Quantum energy of scalar vibrations on a three-dimensional net with coordination 5 and 6 at T = 1/10

The infinite net has sites A, B, C and D in each cell (r₁,r₂,r₃). The bonds are A–A(0,0,1), A–B, A–B(−1,0,0), A–C, A–C(0,−1,0), B–B(0,0,1), B–D, B–D(0,−1,0), C–C(0,0,1), C–D, D–D(0,0,1) and their translates, where a bare letter means cell 0. Each site has one displacement u, with mass 1 on A, B and 2 on C, D and a pinning energy (1/2)u². Bonds have energy ½κ(u − u′)², with κ = 1 on every bond. With ħ and Boltzmann's constant 1, bound W, the excess of the quantum over the classical mean energy per mode.

Bounds are rounded outwards (lower ones down, upper ones up), and the gaps between them come from the printed numbers.

W is the mean of g = T(y coth y − 1), y = 5√x, over the eigenvalues x = ω² of D, the matrix of force constants with each row divided by the mass of its site. As a sum of 2Tx/(x + ν²) over Matsubara frequencies ν, g(x) has derivatives of alternating sign. The absolute entries of D map the site weights (4, 4, 1, 1) to (46, 46, 17/2, 17/2), at most 23/2 times as much, so x ≤ 23/2, and pinning gives x ≥ 1/2.

Each of the two sites A and B has two springs to mass 2 and four springs to mass 1, so Dᵢᵢ = 7 and (D²)ᵢᵢ = 7² + 2×1/2 + 4×1 = 54.
Each of the two sites C and D has three springs to mass 2 and two springs to mass 1, so Dᵢᵢ = 3 and (D²)ᵢᵢ = 3² + 3×1/4 + 2×1/2 = 43/4.

For k = 0, 1, …, the moments mₖ = ⟨xᵏ⟩ begin 1, 5, 259/8, 1963/8, 65275/32, 574645/32, 21035473/128, 198047293/128. The means of (23/2 − x)xᵏ begin 13/2, 201/8, 2031/16, 25023/32, 352035/64, 5398197/128. Those of (x − 1/2)xᵏ begin 9/2, 239/8, 3667/16, 61349/32, 1084015/64, 19886183/128, and with both factors 175/8, 915/8, 1437/2, 81753/16.

A Gauss, Radau or Lobatto rule replaces the spectrum by a few weighted nodes with the same moments up to order K, fixing none, one or both ends of x's range as nodes. The others are the roots of a polynomial that is orthogonal under the weight which vanishes at those ends. The rule integrates a Hermite interpolant of g, whose remainder has one sign, so rules with a node at 1/2 give lower bounds and the others upper bounds.
K = 1: Lobatto gives (13/22) g(1/2) + (9/22) g(23/2) ≈ 0.1502 + 0.6527, so W ≥ 0.802.
   Gauss gives g(5), so W ≤ 1.019.
K = 2: Radau gives (59/221) g(1/2) + (162/221) g(239/36) ≈ 0.06785 + 0.87106, so W ≥ 0.938.
   Radau gives (338/397) g(201/52) + (59/397) g(23/2) ≈ 0.752 + 0.237, so W ≤ 0.989.
K = 3: Lobatto gives 0.17035 g(1/2) + 0.73765 g(183/35) + 0.091996 g(23/2) ≈ 0.0433 + 0.7696 + 0.1468, so W ≥ 0.959.
   Gauss, from the roots of 472x² − 5344x + 11439, gives 0.6183 g(2.866) + 0.3817 g(8.456) ≈ 0.462 + 0.517, so W ≤ 0.979.
K = 4: Radau, from the roots of 17770x² − 227869x + 607761, gives 0.087743 g(1/2) + 0.62600 g(3.7834) + 0.28626 g(9.0398) ≈ 0.0223 + 0.5462 + 0.4017, so W ≥ 0.9702.
   Radau, from the roots of 8270x² − 80789x + 150777, gives 0.51698 g(2.5125) + 0.436820 g(7.25642) + 0.04620 g(23/2) ≈ 0.35803 + 0.54467 + 0.07372, so W ≤ 0.9765.
K = 5: Lobatto, from the roots of 112450x² − 1262645x + 2908329, gives 0.05735 g(1/2) + 0.56220 g(3.2359) + 0.3487 g(7.993) + 0.031743 g(23/2) ≈ 0.01458 + 0.44944 + 0.45805 + 0.05065, so W ≥ 0.9727.
   Gauss, from the roots of 233172x³ − 4073956x² + 20422207x − 27431289, gives 0.39552 g(2.1562) + 0.4215 g(5.637) + 0.1830 g(9.678) ≈ 0.25084 + 0.45822 + 0.26635, so W ≤ 0.9755.

Gaps are relative to the last row's midpoint, W ≈ 0.975, and some odd K are skipped.
K | W ≥ | W ≤ | gap/W
6 | 0.9738 | 0.9751 | 0.13%
7 | 0.97426 | 0.97485 | 0.061%
8 | 0.97451 | 0.97479 | 0.029%
10 | 0.974659 | 0.974726 | 0.0069%
12 | 0.974694 | 0.974712 | 0.0018%
14 | 0.9747030 | 0.9747076 | 0.00047%
16 | 0.9747052 | 0.9747066 | 0.00014%
These rules and 16 exact moments took 0.2 s. The Wigner–Kirkwood series begins 25/6 − 6475/144 + 1226875/1512 − 29140625/1728 ≈ −16093, with growing terms. At K = 8, knowing only x ≤ 23 gives W ≤ 0.97483, and having no ceiling W ≤ 0.97485, which multiply the gap by 1.1 and 1.2. A floor of 0 in place of 1/2 gives W ≥ 0.97411, which multiplies it by 2.4.

Taking diagonal elements on A alone, with moments 1, 7, 54, 444, 15313/4, 137055/4, …, bounds its kinetic energy per coordinate: 0.65118406 ≤ ⟨p²/2m⟩ ≤ 0.65118437, where classically it is 1/20.